Lehmann's and Ritz's bounds from two functions for a hindered plane rotor

(a) A plane rotor has H = −d²/dθ² + V with V = (1/10) cos θ − (1/10) cos 2θ, on 2π-periodic functions and in units of its rotational constant. E₀ < E₁ < … are its levels among states even in θ. Enclose E₀ and E₁ with 2 × 2 matrices.
(b) As in (a), with V = (1/2) cos θ − (1/10) cos 2θ.

Bounds, including those on roots, are rounded outwards (lower ones down, upper ones up). Percentage gaps come from the rounded numbers as printed.

(a) With c = cos θ ∈ [−1, 1], V = −c²/5 + c/10 + 1/10.

Without V, level n is n². Since
  V + 1/5 = −c²/5 + c/10 + 3/10 = (c + 1)(3/10 − c/5) ≥ 0
min–max gives E₂ ≥ 4 − 1/5 = 19/5.

Put K = H − 19/5, and take χ₁ = 1 and χ₂ = c. Then Kχ₁ = −c²/5 + c/10 − 37/10 and Kχ₂ = −c³/5 + c²/10 − 27c/10. Averaging over the normalized measure, ⟨cⁿ⁺²⟩/⟨cⁿ⟩ = (n + 1)/(n + 2) and odd moments vanish, so ⟨c²⟩ = 1/2, ⟨c⁴⟩ = 3/8 and ⟨c⁶⟩ = 5/16. Then
  A₁₁ = (χ₁, Kχ₁) = ⟨−c²/5 + c/10 − 37/10⟩ = −1/10 − 37/10 = −19/5
  A₁₂ = (χ₁, Kχ₂) = ⟨−c³/5 + c²/10 − 27c/10⟩ = 1/20
  A₂₂ = (χ₂, Kχ₂) = ⟨−c⁴/5 + c³/10 − 27c²/10⟩ = −3/40 − 27/20 = −57/40
  B₁₁ = (Kχ₁, Kχ₁) = ⟨c⁴/25 − c³/25 + 149c²/100 − 37c/50 + 1369/100⟩ = 3/200 + 149/200 + 1369/100 = 289/20
  B₁₂ = (Kχ₁, Kχ₂) = ⟨c⁵/25 − c⁴/25 + 129c³/100 − 16c²/25 + 999c/100⟩ = −3/200 − 8/25 = −67/200
  B₂₂ = (Kχ₂, Kχ₂) = ⟨c⁶/25 − c⁵/25 + 109c⁴/100 − 27c³/50 + 729c²/100⟩ = 1/80 + 327/800 + 729/200 = 3253/800
and the overlaps are S = [[1, 0], [0, 1/2]]. A is negative definite, with determinant 433/80.

Write E = 19/5 − s. Ritz's det(A + sS) = 0 is 40s² − 266s + 433 = 0, with roots of at least 3.80523 and 2.84476. Lehmann's det(B + sA) = 0 is 433000s² − 2880760s + 4691607 = 0, with roots of at most 3.80669 and 2.84634. The latter is Ritz's method for 1/K on the vectors Kχ, and gives lower bounds on E₀ and E₁, since K has no third negative level.

So −0.00669 ≤ E₀ ≤ −0.00523 and 0.95366 ≤ E₁ ≤ 0.95524, gaps of 0.15% and 0.16% of the numerical spacing. The uncertified numerical values are −0.006612 and 0.954263.

(b) With c = cos θ ∈ [−1, 1], V = −c²/5 + c/2 + 1/10.

Without V, level n is n². Since
  V + 3/5 = −c²/5 + c/2 + 7/10 = (c + 1)(7/10 − c/5) ≥ 0
min–max gives E₂ ≥ 4 − 3/5 = 17/5.

Put K = H − 17/5, and take χ₁ = 1 and χ₂ = c. Then Kχ₁ = −c²/5 + c/2 − 33/10 and Kχ₂ = −c³/5 + c²/2 − 23c/10. Averaging over the normalized measure, ⟨cⁿ⁺²⟩/⟨cⁿ⟩ = (n + 1)/(n + 2) and odd moments vanish, so ⟨c²⟩ = 1/2, ⟨c⁴⟩ = 3/8 and ⟨c⁶⟩ = 5/16. Then
  A₁₁ = (χ₁, Kχ₁) = ⟨−c²/5 + c/2 − 33/10⟩ = −1/10 − 33/10 = −17/5
  A₁₂ = (χ₁, Kχ₂) = ⟨−c³/5 + c²/2 − 23c/10⟩ = 1/4
  A₂₂ = (χ₂, Kχ₂) = ⟨−c⁴/5 + c³/2 − 23c²/10⟩ = −3/40 − 23/20 = −49/40
  B₁₁ = (Kχ₁, Kχ₁) = ⟨c⁴/25 − c³/5 + 157c²/100 − 33c/10 + 1089/100⟩ = 3/200 + 157/200 + 1089/100 = 1169/100
  B₁₂ = (Kχ₁, Kχ₂) = ⟨c⁵/25 − c⁴/5 + 137c³/100 − 14c²/5 + 759c/100⟩ = −3/40 − 7/5 = −59/40
  B₂₂ = (Kχ₂, Kχ₂) = ⟨c⁶/25 − c⁵/5 + 117c⁴/100 − 23c³/10 + 529c²/100⟩ = 1/80 + 351/800 + 529/200 = 2477/800
and the overlaps are S = [[1, 0], [0, 1/2]]. A is negative definite, with determinant 1641/400.

Write E = 17/5 − s. Ritz's det(A + sS) = 0 is 200s² − 1170s + 1641 = 0, with roots of at least 3.5171 and 2.3328. Lehmann's det(B + sA) = 0 is 328200s² − 1928800s + 2721563 = 0, with roots of at most 3.5234 and 2.3536.

So −0.1234 ≤ E₀ ≤ −0.1171 and 1.0464 ≤ E₁ ≤ 1.0672, gaps of 0.54% and 1.8% of the numerical spacing. The uncertified numerical values are −0.12241 and 1.05100.